Free energy of a lattice gas with plaquette interactions

Each site of the infinite square lattice is empty (0) or occupied (1). Every 2×2 block has Boltzmann weight 2 with no particle or three particles; 1 with one particle, just an adjacent pair or four particles; and is otherwise forbidden. Bound κ = lim Z^(1/N), where Z sums these weights on a rectangle of N sites with free boundaries. The free energy per site is −kT ln κ.

Bounds are rounded outwards (lower ones down, upper ones up), and the gaps between them come from the printed numbers.

Let λₙ and μₙ be the growth factors of Z per row on an open strip and on a cylinder, with rows of n sites. Building Z column by column instead uses a matrix S that is symmetric, because the weights are mirror symmetric. Rayleigh's principle for S, with half of a strip as trial vector, gives κ^(n−m) ≥ λₙ/λₘ for odd m < n, and tr Sⁿ gives κⁿ ≤ μₙ for even n (Calkin–Wilf).

Each growth factor is the top eigenvalue of a transfer matrix T. Rows equivalent under spatial symmetry form one class. Entry (i, j) sums the weights of all rows of class j that can follow one of class i. Rows that are forbidden, or that nothing can follow, are left out.

Strip of 1, on 0, 1: T = [1 1; 1 1], so λ₁ = 2.
Strip of 2, on 00, 01, 11: T = [2 2 1; 1 1 2; 1 4 1] has the characteristic factor x² − 3x − 9, so λ₂ = (3 + 3√5)/2 ≈ 4.8541.
Cylinder of 2, joined both ways round, on 00, 01, 11: T = [4 2 1; 1 1 4; 1 8 1] has the characteristic factor x³ − 6x² − 26x + 111, so μ₂ ≈ 7.4929.
Strip of 3, on 000, 001, 010, 011, 101, 111: T = [4 4 1 2 1 1; 2 3 0 2 1 2; 1 0 1 4 0 4; 1 2 2 5 0 2; 1 2 0 0 1 4; 1 4 4 4 4 1] maps (10, 8, 9, 10, 7, 13) to (121, 97, 111, 120, 85, 159), so 120/10 ≤ λ₃ ≤ 111/9. Numerically, λ₃ ≈ 12.137.
Cylinder of 3, on 000, 001, 011, 111: T = [8 6 3 1; 2 2 4 4; 1 4 1 4; 1 12 12 1] maps (42, 29, 25, 49) to (634, 438, 379, 739), so 739/49 ≤ μ₃ ≤ 379/25. Numerically, μ₃ ≈ 15.108.
Strip of 4, on 0000, 0001, 0010, 0011, 0101, 0110, 0111, 1001, 1011, 1111: T = [8 8 4 4 2 1 2 2 2 1; 4 6 1 5 1 0 2 2 3 2; 2 1 2 4 1 2 6 0 2 4; 2 5 4 2 2 4 6 2 1 2; 1 1 1 2 1 0 4 0 2 8; 1 0 4 8 0 1 4 0 0 4; 1 2 6 6 4 2 5 0 8 2; 2 4 0 4 0 0 0 2 4 4; 1 3 2 1 2 0 8 2 1 4; 1 4 8 4 16 4 4 4 8 1] maps (33, 26, 26, 29, 25, 24, 35, 21, 26, 48) to (978, 770, 787, 878, 744, 725, 1042, 624, 782, 1437), so 770/26 ≤ λ₄ ≤ 878/29. Numerically, λ₄ ≈ 29.930.
Cylinder of 4, on 0000, 0001, 0011, 0101, 0111, 1111: T = [16 16 8 2 4 1; 4 5 8 1 8 4; 2 8 10 0 4 4; 1 2 0 1 8 16; 1 8 4 4 17 4; 1 16 16 32 16 1] maps (26, 18, 16, 25, 23, 45) to (1019, 711, 628, 991, 905, 1783), so 1019/26 ≤ μ₄ ≤ 991/25. Numerically, μ₄ ≈ 39.458.
Cylinder of 6, on 000000, 000001, 000011, 000101, 000111, 001001, 001011, 001111, 010101, 010111, 011011, 011111, 111111: T = [64 96 48 24 24 12 24 12 2 6 3 6 1; 16 28 36 9 33 4 20 24 1 9 4 16 4; 8 36 41 8 32 8 16 24 0 4 1 12 4; 4 9 8 6 20 0 8 32 1 8 4 36 16; 4 33 32 20 28 4 36 16 4 17 16 24 4; 4 8 16 0 8 4 16 16 0 8 8 32 16; 2 10 8 4 18 4 14 32 0 2 2 20 16; 2 24 24 32 16 8 64 26 0 16 16 36 4; 1 3 0 3 12 0 0 0 1 12 0 48 64; 1 9 4 8 17 4 4 16 4 33 0 72 16; 1 8 2 8 32 8 8 32 0 0 1 8 16; 1 16 12 36 24 16 40 36 16 72 4 49 4; 1 24 24 96 24 48 192 24 128 96 48 24 1] maps (24, 16, 15, 15, 18, 13, 13, 20, 22, 19, 12, 26, 52) to (5694, 3758, 3479, 3544, 4183, 3100, 3000, 4656, 5159, 4497, 2778, 6130, 12132), so 3000/13 ≤ μ₆ ≤ 3100/13. Numerically, μ₆ ≈ 234.19.

Each eigenvalue lies between a Rayleigh quotient and the largest ratio (Tv)ᵢ/vᵢ of a positive vector (Collatz–Wielandt), and what follows uses those enclosures unrounded, or the exact values. The table skips some odd n, takes the best m, and gives the least gap so far in ln κ over the estimated entropy, Δ ≈ 0.51 per site.
n | m | κ ≥ | κ ≤ | gap/Δ | time
2 | 1 | 2.4270 | 2.7374 | 24% | <0.01 s
3 | 1 | 2.4634 | – | 21% | <0.01 s
4 | 3 | 2.4659 | 2.5063 | 3.2% | <0.01 s
5 | 3 | 2.4756 | – | 2.4% | <0.01 s
6 | 3 | 2.4755 | 2.4828 | 0.57% | <0.01 s
8 | 5 | 2.4780 | 2.4797 | 0.13% | <0.01 s
10 | 7 | 2.47876 | 2.47915 | 0.031% | <0.01 s
12 | 9 | 2.478955 | 2.479055 | 0.0079% | 0.03 s
14 | 11 | 2.479010 | 2.479038 | 0.0022% | 0.1 s
15 | 13 | 2.4790268 | – | 0.00089% | 0.1 s
16 | 13 | 2.4790264 | 2.4790339 | 0.00056% | 0.8 s

Parity matters here: λ₃/λ₂ = 2.500 exceeds κ and μ₃^(1/3) = 2.4721 is below κ.

Altogether 2.4790268 ≤ κ ≤ 2.4790339, so 0.9078660 ≤ ln κ ≤ 0.9078690. With all weights raised to the powers 1 ∓ 0.005, μ₁₆ gives κ ≤ 2.4741195 and κ ≤ 2.4839704. As ln κ is convex in that power, chords to κ ≥ 2.4790268 bound its slope, the mean log weight per site: 0.3962 ≤ ⟨ln w⟩ ≤ 0.3985. So the entropy has 0.5093 ≤ ln κ − ⟨ln w⟩ ≤ 0.5117.